A wire network of eight cells at flux 1/5 per square

· · 1 · · ·
2 3 4 4 5 ·
2 2 6 4 4 7
8 2 · · · ·

Equal digits mark the unit squares of one cell, and thin wires follow the cells' outlines. With f = 1/5 flux quanta per square, bound the lowest eigenvalue λ of (−i d/ds − a)², where a is the vector potential along a wire and junctions are Kirchhoff. In a superconductor, λ sets the Little–Parks shift of Tc.

Bounds are rounded outwards (lower ones down, upper ones up). Percentages come from the printed bounds.

From the picture's lower left corner, the junctions are at A(1, 3), B(2, 3), C(3, 3), D(4, 3), E(2, 2), F(5, 2), G(0, 1), H(2, 1), I(3, 1), J(5, 1), K(1, 0). A ring of length P whose flux is δ from an integer costs at least (2πδ/P)². Share out each wire's kinetic energy among rings:

cells enclosed | wires | P | flux | level | share | share×level ≥
1 | BC BC′ | 4 | 1/5 | π²/100 | 1/4 | 0.0246
2 | AE AG EH GK HK | 10 | 4/5 | π²/625 | 1/2 | 0.0078
4 | BC BE CD DF′ EI FJ IJ | 10 | 4/5 | π²/625 | 1/4 | 0.0039
5 | DF DF′ | 4 | 1/5 | π²/100 | 1/4 | 0.0246
7 | FJ FJ′ | 4 | 1/5 | π²/100 | 1/4 | 0.0246
8 | GK GK′ | 4 | 1/5 | π²/100 | 1/4 | 0.0246
1, 4, 5, 7 | BC′ BE CD DF EI FJ′ IJ | 14 | 7/5 | 4π²/1225 | 1/4 | 0.0080
2, 3, 6, 8 | AB AG BE EI GK′ HI HK | 12 | 7/5 | π²/225 | 1/2 | 0.0219
3, 4, 5, 6 | AB AE BC CD DF EH FJ HI IJ | 12 | 7/5 | π²/225 | 1/2 | 0.0219

No wire's shares may exceed 1 in all, and each wire collects share×level from every ring through it. The phase θ is for later.

wire | cells beside it | ℓ | θ = 2πf∫x dy | share used | cost per probability
AB | 3 | 1 | 0 | 1 | 0.0219 + 0.0219 = 0.0438
AE | 2, 3 | 2 | −2π/5 | 1 | 0.0078 + 0.0219 = 0.0297
AG | 2 | 3 | 0 | 1 | 0.0078 + 0.0219 = 0.0297
BC | 1, 4 | 1 | 0 | 1 | 0.0246 + 0.0039 + 0.0219 = 0.0504
BC′ | 1 | 3 | −2π/5 | 1/2 | 0.0246 + 0.0080 = 0.0326
BE | 3, 4 | 1 | −4π/5 | 1 | 0.0039 + 0.0080 + 0.0219 = 0.0338
CD | 4 | 1 | 0 | 1 | 0.0039 + 0.0080 + 0.0219 = 0.0338
DF | 5 | 2 | −2π | 1 | 0.0246 + 0.0080 + 0.0219 = 0.0545
DF′ | 4, 5 | 2 | −8π/5 | 1/2 | 0.0039 + 0.0246 = 0.0285
EH | 2, 6 | 1 | −4π/5 | 1 | 0.0078 + 0.0219 = 0.0297
EI | 4, 6 | 2 | −6π/5 | 1 | 0.0039 + 0.0080 + 0.0219 = 0.0338
FJ | 4, 7 | 1 | −2π | 1 | 0.0039 + 0.0246 + 0.0219 = 0.0504
FJ′ | 7 | 3 | −12π/5 | 1/2 | 0.0246 + 0.0080 = 0.0326
GK | 2, 8 | 2 | −2π/5 | 3/4 | 0.0078 + 0.0246 = 0.0324
GK′ | 8 | 2 | 0 | 3/4 | 0.0246 + 0.0219 = 0.0465
HI | 6 | 1 | 0 | 1 | 0.0219 + 0.0219 = 0.0438
HK | 2 | 2 | −4π/5 | 1 | 0.0078 + 0.0219 = 0.0297
IJ | 4 | 2 | 0 | 1 | 0.0039 + 0.0080 + 0.0219 = 0.0338

The cheapest wire bounds the whole, so λ ≥ 0.0285, set by DF′. From above, London's trial state has constant modulus. If its phase winds (0, 1, 0, 1, 0, 0, 0, 0) times around the cells, its loop currents 2πj obey Kirchhoff's equations, with lengths as resistances and winding − flux as the source:

4j₁ − j₄ = −1/5
10j₂ − 2j₃ − j₆ − 2j₈ = 1 − 4/5
−2j₂ + 4j₃ − j₄ = −1/5
−j₁ − j₃ + 10j₄ − 2j₅ − 2j₆ − j₇ = 1 − 4/5
−2j₄ + 4j₅ = −1/5
−j₂ − 2j₄ + 4j₆ = −1/5
−j₄ + 4j₇ = −1/5
−2j₂ + 4j₈ = −1/5

Thus j ≈ (−0.05549, −0.00929, −0.06014, −0.02197, −0.06099, −0.06331, −0.05549, −0.05464), and Σj×(right side) ≈ 0.06376. Times 4π², over the total length 32, this gives λ ≤ 0.07867. The windings (0, 1, 0, 2, 0, 0, 0, 0) give the next-lowest value, 0.1977.

Solving on each wire gives an exact count. The levels below k² number Σ⌊kℓ/π⌋ plus the negative pivots of the Hermitian matrix with diagonal Σ cot kℓ and off-diagonals −Σexp(iθ)/sin kℓ.

Here every kℓ is below π, so only the pivots count.

k | pivots, A to K | count
0.2754 | 6.09, 9.32, 6.02, 4.55, 6.94, 5.52, 3.65, 6.66, 3.68, 1.44, 0.0012 | 0
0.2755 | 6.09, 9.31, 6.01, 4.55, 6.93, 5.52, 3.65, 6.66, 3.68, 1.44, −0.0035 | 1

The count gives 0.075845 ≤ λ ≤ 0.075901. The rings reach 38% of that upper bound, and London's exceeds it by 3.6%.

The three methods at this and other fields:

flux f | rings' bound, best shares | λ | London's bound | windings
1/20 | 0.0182 | 0.0329 to 0.0330 | 0.0335 | (0, 0, 0, 0, 0, 0, 0, 0)
1/10 | 0.0337 | 0.0732 to 0.0733 | 0.0845 | (0, 0, 0, 1, 0, 0, 0, 0)
1/5 | 0.0305 | 0.075845 to 0.075901 | 0.0787 | (0, 1, 0, 1, 0, 0, 0, 0)
3/10 | 0.0731 | 0.202 to 0.203 | 0.215 | (0, 2, 0, 2, 0, 0, 0, 0)
2/5 | 0.0566 | 0.251 to 0.252 | 0.315 | (0, 2, 0, 2, 0, 0, 0, 0)
1/2 | 0.0879 | 0.308 to 0.309 | 0.468 | (0, 2, 0, 2, 0, 1, 1, 1)